Relaxation rate of a kinetically constrained spin chain

In equilibrium the sites of an infinite chain independently hold 0 or 1, with probabilities 2/5 and 3/5. Site i is redrawn at rate 1 in the surroundings 0·10, 0·11, 1·00, 1·11 (the dot is site i), and is frozen otherwise. Bound the generator's gap Δ.

All bounds are rounded outwards (lower ones down, upper ones up). The percentage width comes from the printed bounds.

Minus the generator is H = Σhᵢ, where hᵢ = g(1 − average over site i), and the rate g depends on the context, which is written with a dot for that site. A site with 11 on its right is always mobile, so that string can spread to free any site, and only constants are invariant.

On 2 free sites (in parentheses) between fixed ones, the nonzero blocks of H are
0(00,01,11)10 (and 2 more with this spectrum): [[3,−3,0], [−2,5,−3], [0,−2,2]]/5, characteristic polynomial x(25x² − 50x + 19), eigenvalues 0, (5 − √6)/5, (5 + √6)/5
0(00,01,10,11)11 (and 1 more with this spectrum): [[3,−3,0,0], [−2,5,0,−3], [0,0,3,−3], [0,−2,−2,4]]/5, characteristic polynomial x(x − 1)(5x² − 10x + 3), eigenvalues 0, (5 − √10)/5, 1, (5 + √10)/5
0(01,10,11)00: [[3,0,−3], [0,3,−3], [−2,−2,4]]/5, eigenvalues 0, 3/5, 7/5
0(01,11)01 (and 1 more with this spectrum): [[3,−3], [−2,2]]/5, eigenvalues 0, 1

On 3 free sites, the slowest blocks of H are
0(000,001,011,100,101,111)10: [[3,−3,0,0,0,0], [−2,5,−3,0,0,0], [0,−2,5,0,0,−3], [0,0,0,3,−3,0], [0,0,0,−2,5,−3], [0,0,−2,0,−2,4]]/5, characteristic polynomial x(5x − 1)(x − 1)(5x − 9)(25x² − 50x + 19), eigenvalues 0, 1/5, (5 − √6)/5, 1, (5 + √6)/5, …
0(000,001,010,011,100,101,110,111)11: [[3,−3,0,0,0,0,0,0], [−2,5,0,−3,0,0,0,0], [0,0,6,−3,0,0,−3,0], [0,−2,−2,7,0,0,0,−3], [0,0,0,0,3,−3,0,0], [0,0,0,0,−2,5,0,−3], [0,0,−2,0,0,0,5,−3], [0,0,0,−2,0,−2,−2,6]]/5, characteristic polynomial x(x − 1)²(5x² − 10x + 3)(25x³ − 100x² + 105x − 18), eigenvalues 0, 0.212, (5 − √10)/5, 1 (×2), 1.46, …
1(000,001,010,011,100,110,111)00: [[3,0,0,0,−3,0,0], [0,3,0,−3,0,0,0], [0,0,3,−3,0,0,0], [0,−2,−2,7,0,0,−3], [−2,0,0,0,5,−3,0], [0,0,0,0,−2,5,−3], [0,0,0,−2,0,−2,4]]/5, characteristic polynomial x(5x − 3)(3125x⁵ − 16875x⁴ + 32750x³ − 27450x² + 9365x − 963), eigenvalues 0, 0.177, 0.494, 3/5, 1.05, …

Upper bounds. A test function Σₓe^(ikx)uₓ gives Δ ≤ f/S, its Dirichlet form over its variance, per site. Below, [w] is 1 where the string w occurs and 0 elsewhere. For u = [101010] at k = π, f sums probability × rate × |change|² over one direction of each move that contributes: 10101(1→0)00 0.003318 × 2/5 × 1; 10101(1→0)11 0.007465 × 2/5 × 1. S is the Fourier sum of the covariances at all distances, and both come from unrounded values. The best few distinct bounds from each length of string, with k the best multiple of π/2 or π/3 for each u:
u | mean | covariance at distance 0, 1, … | k | S | f | Δ ≤
[0] | 2/5 | 6/25 | 0 | 6/25 | 414/3125 | 69/125
[00] | 4/25 | 84/625, 24/625 | 0 | 132/625 | 252/3125 | 21/55
[10] | 6/25 | 114/625, −36/625 | π | 186/625 | 18/125 | 15/31
[000] | 8/125 | 936/15625, 336/15625, 96/15625 | 0 | 72/625 | 144/3125 | 2/5
[010] | 12/125 | 0.0868, −144/15625, 216/15625 | π | 2076/15625 | 828/15625 | 69/173
[1010] | 36/625 | 0.0543, −0.00332, 0.0105, −0.00332 | π | 34596/390625 | 1404/78125 | 195/961
[00000] | 32/3125 | 0.0101, 0.00399, 0.00153, 0.000551, … | 0 | 0.0226 | 576/78125 | 0.327
[101010] | 216/15625 | 0.0136, −0.000191, 0.00313, −0.000191, … | π | 0.02224 | 0.004313 | 0.194
Optimizing u on 2, 3, 7, 9 sites (2, 4, 64, 256 parameters, 0.3 s) gives Δ ≤ 0.373, 0.240, 0.129, 0.115 at k = 0, 0, π, π.

Lower bounds. Let εₘ be the least nonzero level of m consecutive terms with the worst fixed boundary. Terms more than 2 apart commute, so their products are ≥ 0, and ‖h‖ ≤ 1. Squaring the block and adding its translates, as Knabe did, then gives Δ ≥ (mεₘ − 2²)/(m − 2), which no length below makes positive. More flexibly, a semidefinite program makes Σᵢⱼhᵢhⱼ/(m − |i − j|) − γΣhᵢ/m + Y⊗1 − 1⊗Y ≥ 0 on the block, where Y acts on the excited states of m − 1 terms, within each class of strings that they connect. Over all translates Y cancels and only distant products are missing, so H² ≥ γH and Δ ≥ γ.
m | largest matrix | εₘ ≥ | that boundary | unknowns in Y | γ | seconds
3 | 8 | 0.1769 | 1…00 | 26 | fails (≈ −0.34) | 0.03
4 | 16 | 0.1446 | 1…00 | 135 | fails (≈ −0.11) | 0.04
5 | 32 | 0.1203 | 0…10 | 615 | 0.0355 | 0.2
6 | 64 | 0.1067 | 1…00 | 2618 | 0.0601 | 6
7 | 128 | 0.0970 | 1…00 | – | not run | 0.06
8 | 256 | 0.0902 | 1…00 | – | not run | 0.2

What mattered at m = 5. Each version of that inequality is limited by a worst block state (uncertified), whose products at distance 0, 1, … add up to about the best γ, in units of its energy. With Y = 0 it has 24, 3, 53, 4, 16% of its energy on successive terms, whereas Y forces equal shares.
version | % of its energy in the leading contexts | products by distance | γ
Y = 0 | 1·11: 69, 1·00: 24, 0·10: 5, 0·11: 2 | 1.000, −0.169, −1.142, 0.010, 0.044 | none
no products beyond distance 2 | 1·11: 70, 1·00: 16, 0·11: 12, 0·10: 2 | 1.000, −0.244, −0.968 | none
full | 1·11: 62, 1·00: 29, 0·11: 6, 0·10: 3 | 1.0000, −0.3130, −0.7162, 0.0388, 0.0259 | 0.0355

So 0.0601 ≤ Δ ≤ 0.115, a width of 48% of the upper bound.